A lower bound from overlapping impurity models for a Möbius ladder with 4 rungs in the Hubbard model

The eight sites have one orbital each, and the 12 bonds are 1–2–…–8, 1–5, 1–8, 2–6, 3–7 and 4–8. The Hamiltonian is H = −t Σ hᵢⱼ + U Σ nᵢ↑nᵢ↓, where hᵢⱼ = Σσ (c†ᵢσ cⱼσ + h.c.) hops along a bond. Here t = −1 and U = 4, so energies are in units of |t|.

We bound E₀, the lowest energy of this finite lattice model with eight electrons, by writing H as small impurity models plus free electrons.

Bounds are rounded outwards (lower ones down, upper ones up). Gaps and their percentages come from the printed numbers.

The one-electron levels are −2.414 (twice), −1, 0.414 (twice), 1 (twice) and 3, so eight free electrons leave an open shell, with two in the two orbitals at 0.414. The best determinant found, which breaks spin symmetry with |n↑ − n↓| up to 0.79, gives −4.390 and a Lanczos vector of spin 0 over 4900 determinants gives E₀ ≤ −5.278. The difference, 0.888, serves as the correlation energy.

Let P be the spin-summed density matrix of free electrons at a temperature τ. For τ = 1, the best of seven tried for single sites, the chemical potential is 0.04 and the occupations, each rounded from its full value, are 1.84 (×2), 1.48, 0.82 (×2), 0.55 (×2) and 0.10. In P, site i is tied to just one other orbital, its bath fᵢ ∝ Σ Pᵢⱼcⱼ over j ≠ i. Since 4n↑n↓ = 2(n − 1)² + 2(n − 1), we take from H, for each site, the two-orbital piece 2(nᵢ − 1)² − vΣσ(c†ᵢσfᵢσ + h.c.) + a(nᵢ − 1) + b(Σσ f†ᵢσfᵢσ − 1), with fᵢ normalized. What remains has no interaction, and the lowest energies of all the parts add up to a lower bound, although the fᵢ overlap. A piece's lowest energy is taken over all electron numbers. Below, fᵢ is row i of 100P, rounded and without its smallest entries, for the first of the equivalent sites; v, a and b are tuned; and the slack is the piece's mean in the symmetry-averaged trial state less its bound.

sites | fᵢ ∝ | v | a | b | energy ≥ | slack
1, 2, 3, 4, 5, 6, 7, 8 | −35c₂ − 35c₈ − 33c₅ + 6c₃ + 6c₇ | 0.55 | −0.32 | −0.35 | −0.4895 | 0.163

The 8 pieces add up to at least −3.916. H's one-body matrix less theirs has eigenvalues e = 0.076 (twice), 0.450, 0.459 (twice), 0.693 (twice) and 2.457, and the remainder is Σ e(n − 1) over those orbitals. With 8 electrons Σ e(n − 1) is at least −3.242, so E₀ ≥ −3.242 − 3.916 = −7.158. The 8 pieces' slacks add up to 1.304, which is 69% of the 1.88 between this and the upper bound.

With P unrounded, τ sets how far the baths reach. A piece can also be a bond with its baths (orthogonalized to it and each other), any one-body terms and tuned shares of U. Each bound is found and verified in about 0.03 s for sites and 0.2 s for bonds, and gaps are shares of the correlation energy.

τ | neighbours' share of Σ Pᵢⱼ², i ≠ j | E₀ ≥ from 8 sites | gap | E₀ ≥ from 12 bonds | gap
0.1 | 82% | −7.589 | 260% | −6.163 | 100%
0.2 | 84% | −7.334 | 232% | −6.142 | 97%
0.3 | 87% | −7.320 | 230% | −6.119 | 95%
0.5 | 92% | −7.309 | 229% | −6.087 | 91%
0.7 | 96% | −7.170 | 213% | −6.069 | 89%
1 | 98% | −7.091 | 204% | −6.059 | 88%
2 | 99.8% | −7.350 | 233% | −6.060 | 88%

At τ = 1, the 24 connected triples with their baths (up to six orbitals, 5.9 s) give E₀ ≥ −5.695, a gap of 47%. Without baths, the bounds and gaps are −10.829 (625%) for sites, −9.863 (516%) for bonds, −8.368 (348%) for triples and −7.245 (222%) for connected sets of four. At best, −5.695 ≤ E₀ ≤ −5.278. At other U, the best of those temperatures give:

U | best determinant | E₀ ≤ | τ | E₀ ≥ from sites | gap | τ | E₀ ≥ from bonds | gap
0.5 | −9.8909 | −9.9143 | 0.5 | −10.2323 | 1359% | 0.1 | −9.9516 | 159%
1 | −8.953 | −9.048 | 0.5 | −9.636 | 619% | 0.1 | −9.181 | 140%
2 | −7.078 | −7.476 | 0.5 | −8.590 | 280% | 0.7 | −7.871 | 99%
8 | −2.410 | −3.250 | 2 | −5.149 | 226% | 2 | −4.019 | 92%